Exactly solvable pieces for the spin-3/2 Heisenberg model on the square-octagon lattice, J = (1, −1/4)

Spins 3/2 sit on the infinite square-octagon lattice (4.8²). Its 2D cell has four sites (A1 to A4), and A4(0,−1) is A4 shifted by (0,−1) cells. Each cell's six bonds form two symmetry classes:
class 1, J₁ = 1: A1–A2, A1–A3, A2–A4, A3–A4 (making squares)
class 2, J₂ = −1/4: A1–A4(0,−1), A2–A3(1,0) (making dimers)
H = Σ J Sᵢ·Sⱼ counts each bond once, with ħ = 1. Bound the ground-state energy per site, e.

Decimal bounds are rounded outwards (lower ones down, upper ones up). Gaps and percentages come from the printed numbers.

Let cₖ be the mean of ⟨S·S⟩ over class k. The classes have 1 and 1/2 bonds per site, so e = c₁ − (1/8)c₂. An operator inequality on a small piece, averaged over its symmetry copies, constrains c₁ and c₂ in any state. Minimizing e under such constraints gives a lower bound. A piece's sites are numbered as listed, and a sum of spins shares its letter with its quantum number.

Single bonds allow −15/4 ≤ c₁, c₂ ≤ 9/4, so e ≥ −129/32, with the optimum c = (−15/4, 9/4).

Stars.
(a) On the two-arm star {A1, A2, A3}, K = S₂+S₃ and T = S₁+K give S₁·K = (1/2)T(T+1) − (1/2)K(K+1) − 15/8, with minimum −6 at (K, T) = (3, 3/2) (next −9/2 at (2, 1/2), then −7/2 at (3, 5/2)). Its two bonds of class 1 give 2c₁ ≥ −6, which the last optimum's −15/2 violates.
By c₂ ≤ 9/4 and (a), e = (1/8)(−c₂) + (1/2)(2c₁) ≥ −9/32 − 3 = −105/32, now at c = (−3, 9/4).

Complete multipartite pieces.
(b) On the square {A1, A4, A2, A3} (opposite corners first), K = S₁+S₂, L = S₃+S₄ and T = K+L give K·L = (1/2)T(T+1) − (1/2)L(L+1) − (1/2)K(K+1), with minimum −12 at (K, L, T) = (3, 3, 0) (next −11 at (3, 3, 1)). Its four bonds of class 1 give 4c₁ ≥ −12, which the last optimum's −12 just meets.
They gain nothing, as c = (−3, 9/4) still satisfies the one inequality kept for these pieces.

Trial states give upper bounds.
Put A2 and A3 down and A1 and A4 up in every cell. Then 4 of 4 and 0 of 2 bonds are antiparallel, so c = (−9/4, 9/4) and e ≤ −81/32 = −2.53125.
On each antiparallel bond, with i up and j down, now apply exp(−2iθ SˣᵢSʸⱼ), and write s = sin θ, u = cos θ. These gates commute, and a partner of spin S shortens a site's mean spin by u^(2S). Summing 2S over a site's partners gives m = 6. With g = uᵐ⁻¹, a gated bond's ⟨S·S⟩ is multiplied by gᵢgⱼ + s(gᵢ + gⱼ), and any other's by u^(2S) for each partner that its ends don't share:
  c₁ = −(9/4)u¹⁰ − (9/2)su⁵
  c₂ = (9/4)u¹²
At s = 0.16, c ≈ (−2.65117, 1.92578) and e ≤ −2.8918.
Or isolate the square {A1, A4, A2, A3}, repeated in every cell. Rotation-averaged ground states make all other bonds vanish. On {A1, A4, A2, A3}, the levels are those of (b). So e ≤ (−12)/4 = −3.

Each row keeps the pieces above it, except in the last column. Gaps run from the exact fractions above to the −3 of the product of pieces, relative to its magnitude.
pieces added | inequalities kept for these pieces (the strongest for each left side) | e ≥ | gap | e ≥ from these and single bonds
single bonds | 4 | −4.0313 | 34% | −4.0313
stars | 3 | −3.2813 | 9.4% | −3.2813
complete multipartite pieces | 1 | −3.2813 | 9.4% | −3.2813
The last column also rests on:
  for complete multipartite pieces, e = (1/8)(−c₂) + (1/4)(4c₁) ≥ −9/32 − 3 = −105/32
Of the inequalities kept in all rows together, two aren't printed above, as no bound in the table needs them.

So −3.2813 ≤ e ≤ −3.0000. The product of pieces, with c = (−3, 0), leaves slack 9/4 in c₂ ≤ 9/4 and 0 in (a). Multiplied by 1/8 and 1/2, that is 100% and 0% of the gap of 9/32. With e ≤ −3, the inequalities above force −3.000 ≤ c₁ ≤ −2.718; c₂ ≥ 0.000. Separable pairs have c₁ ≥ −9/4, so there are entangled bonds in class 1.